Exactly solvable pieces for the SU(5) Heisenberg model on the Shastry–Sutherland lattice with centred squares, J = (1, 3/4, 1/2)

SU(5) spins, each with five colours, sit on the infinite Shastry–Sutherland lattice with centred squares. Its 2D cell has six sites (A1 to A4, B1, B2), and A2(0,−1) is A2 shifted by (0,−1) cells. Each cell's 18 bonds form three symmetry classes:
class 1, J₁ = 1: A1–A2, A1–A2(0,−1), A1–A3, A1–A3(−1,0), A2–A4, A2–A4(−1,0), A3–A4, A3–A4(0,−1) (making a connected net)
class 2, J₂ = 3/4: A1–A4(−1,0), A2–A3(0,1) (making dimers)
class 3, J₃ = 1/2: A1–B1, A1–B2, A2–B1(0,1), A2–B2, A3–B1(1,0), A3–B2, A4–B1(1,1), A4–B2 (spokes, making a connected net)
H = Σ J Pᵢⱼ counts each bond once, and Pᵢⱼ swaps two sites' colours. Bound the ground-state energy per site, e.

Decimal bounds are rounded outwards (lower ones down, upper ones up). Gaps and percentages come from the printed numbers.

Let pₖ be the mean of ⟨P⟩ over class k. The classes have 4/3, 1/3 and 4/3 bonds per site, so e = (4/3)p₁ + (1/4)p₂ + (2/3)p₃. An operator inequality on a small piece, averaged over its symmetry copies, constrains p₁, p₂ and p₃ in any state. Minimizing e under such constraints gives a lower bound. A piece's sites are numbered as listed. The sum C of all swaps within a set equals Σ (column − row) over the boxes of its Young diagram, which has at most five rows, and subsets' diagrams combine by the Littlewood–Richardson rule. Diagrams are given by row lengths, in the order of the C terms.

Single bonds allow −1 ≤ p₁, p₂, p₃ ≤ 1, so e ≥ −9/4, with the optimum p = (−1, −1, −1).

Stars.
(a) On the six-arm star {A1, A2, A3, B1, B2, A2(0,−1), A3(−1,0)}, P₁₂+P₁₃+P₁₄+P₁₅+P₁₆+P₁₇ = C(1…7) − C(2…7) has minimum −4, at [2,2,1³] [2,2,1,1] (C = −9, −5) and [3,1⁴] [3,1³] (C = −7, −3), and next −3, for example at [2³,1] [2³] (C = −6, −3). Its bonds 1–2, 1–3, 1–6, 1–7 (class 1) and 1–4, 1–5 (class 3) give 4p₁ + 2p₃ ≥ −4, which the last optimum's −6 violates.
(b) On the seven-arm star {A1, A2, A3, B1, B2, A2(0,−1), A3(−1,0), A4(−1,0)}, P₁₂+P₁₃+P₁₄+P₁₅+P₁₆+P₁₇+P₁₈ = C(1…8) − C(2…8) has minimum −4, at [2³,1,1] [2³,1] (C = −10, −6), [3,2,1³] [3,2,1,1] (C = −7, −3) and [4,1⁴] [4,1³] (C = −4, 0), and next −3. Its bonds 1–2, 1–3, 1–6, 1–7 (class 1), 1–8 (class 2) and 1–4, 1–5 (class 3) give 4p₁ + p₂ + 2p₃ ≥ −4, which the last optimum's −7 violates.
By (a) and (b), e = (1/12)(4p₁ + 2p₃) + (1/4)(4p₁ + p₂ + 2p₃) ≥ −1/3 − 1 = −4/3, now at p = (−1, 0, 0).

Simplices gain nothing, as p = (−1, 0, 0) still satisfies both inequalities kept for these pieces: 2p₁ + p₂ ≥ −3, from equal weights on the triangle {A1, A2, A4(−1,0)}; and p₁ + 2p₃ ≥ −3, from equal weights on the triangle {A1, A2, B2}.

Complete multipartite pieces gain nothing, as p = (−1, 0, 0) still satisfies all 4 inequalities kept for these pieces, which aren't listed here.

Pieces with weighted inner bonds gain nothing, as p = (−3/4, 0, −1/2) has the same energy and satisfies the earlier ones and all 122 inequalities kept for these pieces, which aren't listed here.

Trial states give upper bounds.
A group of n sites, antisymmetrized in n colours, has P = −1 inside. Between groups of n and m sites with s colours in common, ⟨P⟩ = s/(nm).
Colour {A1, A2, A3(−1,0), A4(−1,0)} with 1,2,3,4, {B1} with 5 and {B2} with 5, and repeat in every cell. Then p₁ = (4 × (−1) + 4 × 1/4)/8 = −3/8, p₂ = (−1 + 1/4)/2 = −3/8 and p₃ = 0, so e ≤ −19/32 = −0.59375.
Colour {A1, A2, B2, A3(−1,0), A4(−1,0)} with 1,2,3,4,5 and {B1} with 1, and repeat in every cell. Then p₁ = (4 × (−1) + 4 × 1/5)/8 = −2/5, p₂ = (−1 + 1/5)/2 = −2/5 and p₃ = (2 × (−1) + 6 × 1/5)/8 = −1/10, so e ≤ −7/10 = −0.7.
Random colours have e = 9/20, and the second state gains 23/20 on that.

Each row keeps the pieces above it, except in the last column. Gaps run from the exact fractions above to the −7/10 of the second state, relative to that gain.
pieces added | inequalities kept for these pieces (the strongest for each left side) | e ≥ | gap | e ≥ from these and single bonds
single bonds | 6 | −2.2500 | 135% | −2.2500
stars | 16 | −1.3334 | 55% | −1.3334
simplices | 2 | −1.3334 | 55% | −2.2500
complete multipartite pieces | 4 | −1.3334 | 55% | −2.2500
pieces with weighted inner bonds | 122 | −1.3334 | 55% | −2.2500
Of the inequalities kept in all rows together, 140 aren't printed above, as no bound in the table needs them.

So −1.3334 ≤ e ≤ −0.7000. The second state leaves slack 11/5 in (a) and 9/5 in (b). Multiplied by 1/12 and 1/4, that is 29% and 71% of the gap of 19/30. With e ≤ −7/10, single bonds and the lettered inequalities force p₁ ≤ 0.163.

Varying J₃ alone also uses:
  4p₁ + p₂ ≥ −4, from equal weights on the five-arm star {A1, A2, A3, A2(0,−1), A3(−1,0), A4(−1,0)}
  4p₁ − p₂ ≥ −3, from weights 2 (1–2, 1–3) and −1 (2–3) on the triangle {A1, A3, A2(0,−1)}
  −p₁ + 4p₃ ≥ −3, from weights 2 (1–2, 1–3) and −1 (2–3) on the triangle {B1, A1, A2(0,−1)}
The bound is then a broken line:
J₃ | optimal p | e ≥
0 to 7/16 | (−7/8, −1/2, 0) | −31/24
7/16 to 1/2 | (−3/4, 0, −1/2) | −1 − (2/3)J₃
1/2 to 2 | (−5/9, 0, −8/9) | −20/27 − (32/27)J₃